Ground state of 9 logarithmic charges on the interval (0, 1) beside 2 fixed charges

9 classical unit charges move on the interval (0, 1), with the pair energy −ln|x − x′|. Each also has the energy U(x) = −(3/2) ln|x| − 2 ln|x − 1|, from a charge 3/2 fixed at 0 and a charge 2 fixed at 1. Find the lowest energy E₀, and how close small clusters come to it from below.

Bounds are rounded outwards (lower ones down, upper ones up). Gaps come from the printed bounds.

With the order fixed, every term is convex, so the energy lies above its tangent plane and a stationary point is that sector's minimum. Following Stieltjes, let y = Π(x − x_i). The force on x_i from the other mobile charges is y″/(2y′), and must equal U′ = −(3/2)/x − 2/(x − 1). So (x² − x)y″ + (7x − 3)y′ vanishes at all 9 zeros of y, and is a multiple of y. The leading power fixes the factor as 135.

The operator acts as x ↦ 7x − 3, x² ↦ 16x² − 8x, x³ ↦ 27x³ − 15x², x⁴ ↦ 40x⁴ − 24x³, x⁵ ↦ 55x⁵ − 35x⁴, x⁶ ↦ 72x⁶ − 48x⁵, x⁷ ↦ 91x⁷ − 63x⁶, x⁸ ↦ 112x⁸ − 80x⁷, x⁹ ↦ 135x⁹ − 99x⁸. Matching powers from the top, each coefficient is the one before times −99/23, −20/11, −1, −3/5, −7/19, −2/9, −15/119, −1/16, −1/45, so y is proportional to the shifted Jacobi polynomial 14858x⁹ − 63954x⁸ + 116280x⁷ − 116280x⁶ + 69768x⁵ − 25704x⁴ + 5712x³ − 720x² + 45x − 1, with zeros at 0.046, 0.12, 0.22, 0.34, 0.471, 0.604, 0.731, 0.842, 0.93.

The energy needs only symmetric functions. The discriminant Π(x_i − x_j)² is 2¹⁵·3¹⁸·17⁻¹⁰·19⁻¹²·23⁻¹⁶, while |y(0)| = 2⁻¹·17⁻¹·19⁻¹·23⁻¹ and |y(1)| = 2·17⁻¹·19⁻¹·23⁻¹. So
E₀ = −8 ln 2 − 9 ln 3 + 8.5 ln 17 + 9.5 ln 19 + 11.5 ln 23,
which lies between 72.679979 and 72.679980.

Cluster bounds, for comparison. Averaging over all subsets of m charges, E is 72/(m(m − 1)) times the mean energy of a subset in the weaker field tU, with t = (m − 1)/8. The same equation gives a subset's minimum, here for some of the m. The last column is the gap per pair, relative to the unit coupling.
m | t | polynomial | best positions | minimum | factor | lower bound | gap
2 | 1/8 | 115x² − 110x + 11 | 0.113, 0.843 | 1.24841 | 36 | 44.942 | 77%
3 | 1/4 | 2185x³ − 3135x² + 1155x − 77 | 0.085, 0.471, 0.879 | 4.75297 | 12 | 57.035 | 43%
4 | 3/8 | 74359x⁴ − 142252x³ + 87450x² − 18700x + 935 | 0.071, 0.313, 0.632, 0.897 | 10.44825 | 6 | 62.689 | 28%
6 | 5/8 | … | 0.056, 0.187, 0.369, 0.574, 0.767, 0.917 | 28.53902 | 12/5 | 68.493 | 12%
8 | 7/8 | … | 0.049, 0.136, 0.255, 0.396, 0.547, 0.694, 0.824, 0.927 | 55.68431 | 9/7 | 71.594 | 3.0%